The least kinetic energy at given moments

(a) A state of a particle in three dimensions has ⟨1/r²⟩ = 18/103, ⟨1/r⟩ = 37/103, ⟨r⟩ = 693/206 and ⟨r²⟩ = 1353/103. Bound the least possible value T of ‖∇ψ‖² for such a state, with ‖ψ‖ = 1.
(b) As in (a), with ⟨1/r²⟩ = 120/77, ⟨1/r⟩ = 10/11, ⟨r⟩ = 459/308 and ⟨r²⟩ = 417/154.

Bounds are rounded outwards (lower ones down, upper ones up). Gaps and percentages come from the rounded numbers as printed.

(a) Every real W(r) gives T ≥ ⟨div W − W²⟩, where div W = W′ + 2W/r. For W = ΣaᵢWᵢ that is a·b − a·Ma, with bᵢ = ⟨div Wᵢ⟩ and Mᵢⱼ = ⟨WᵢWⱼ⟩, and it is largest at Ma = b/2.

Take W₁ = 1:
  b₁ = ⟨2/r⟩ = 74/103
  M₁₁ = 1
The best field is W = 37/103, so T ≥ ((37/103)·(74/103))/2 = 1369/10609 > 0.1290.

Add W₂ = r:
  b₂ = 3
  M₁₂ = ⟨r⟩ = 693/206
  M₂₂ = ⟨r²⟩ = 1353/103
The best field is W = 4124r/25729 − 421/2339, so T ≥ (−(421/2339)·(74/103) + (4124/25729)·3)/2 > 0.1757.

Add W₃ = 1/r:
  b₃ = ⟨1/r²⟩ = 18/103
  M₁₃ = ⟨1/r⟩ = 37/103
  M₂₃ = 1
  M₃₃ = ⟨1/r²⟩ = 18/103
The best field is W = 10148r/86761 + 8809/86761 − 32796/(86761r), so T ≥ ((8809/86761)·(74/103) + (10148/86761)·3 − (32796/86761)·(18/103))/2 > 0.1788.

The given moments are those of ψ = (1 + 2r²)φ with φ = e^(−r), as follows from ⟨rⁿ⁺¹⟩/⟨rⁿ⟩ = (n + 3)/2 under φ². In those averages
  norm = ⟨4r⁴ + 4r² + 1⟩ = 90 + 12 + 1 = 103
  kinetic = ⟨4r⁴ − 16r³ + 20r² − 8r + 1⟩ = 90 − 120 + 60 − 12 + 1 = 19
so T ≤ 19/103 < 0.1845.

So 0.1788 ≤ T ≤ 0.1845, a gap of 3.1% of the upper bound. The successive lower bounds 0.1290, 0.1757 and 0.1788 reach 70%, 95.2% and 96.9% of it.

(b) Take W₁ = 1:
  b₁ = ⟨2/r⟩ = 20/11
  M₁₁ = 1
The best field is W = 10/11, so T ≥ ((10/11)·(20/11))/2 = 100/121 > 0.8264.

Add W₂ = r:
  b₂ = 3
  M₁₂ = ⟨r⟩ = 459/308
  M₂₂ = ⟨r²⟩ = 417/154
The best field is W = 4592r/15397 + 7154/15397, so T ≥ ((7154/15397)·(20/11) + (4592/15397)·3)/2 > 0.8697.

Add W₃ = 1/r:
  b₃ = ⟨1/r²⟩ = 120/77
  M₁₃ = ⟨1/r⟩ = 10/11
  M₂₃ = 1
  M₃₃ = ⟨1/r²⟩ = 120/77
The best field is W = 81760r/210509 + 45850/210509 + 26046/(210509r), so T ≥ ((45850/210509)·(20/11) + (81760/210509)·3 + (26046/210509)·(120/77))/2 > 0.8770.

The given moments are those of ψ = (1 + 2r²)φ with φ = e^(−2r), as follows from ⟨rⁿ⁺¹⟩/⟨rⁿ⟩ = (n + 3)/4 under φ². In those averages
  norm = ⟨4r⁴ + 4r² + 1⟩ = 45/8 + 3 + 1 = 77/8
  kinetic = ⟨16r⁴ − 32r³ + 32r² − 16r + 4⟩ = 45/2 − 30 + 24 − 12 + 4 = 17/2
so T ≤ (17/2)/(77/8) = 68/77 < 0.8832.

So 0.8770 ≤ T ≤ 0.8832, a gap of 0.70% of the upper bound. The successive lower bounds 0.8264, 0.8697 and 0.8770 reach 93.6%, 98.5% and 99.30% of it.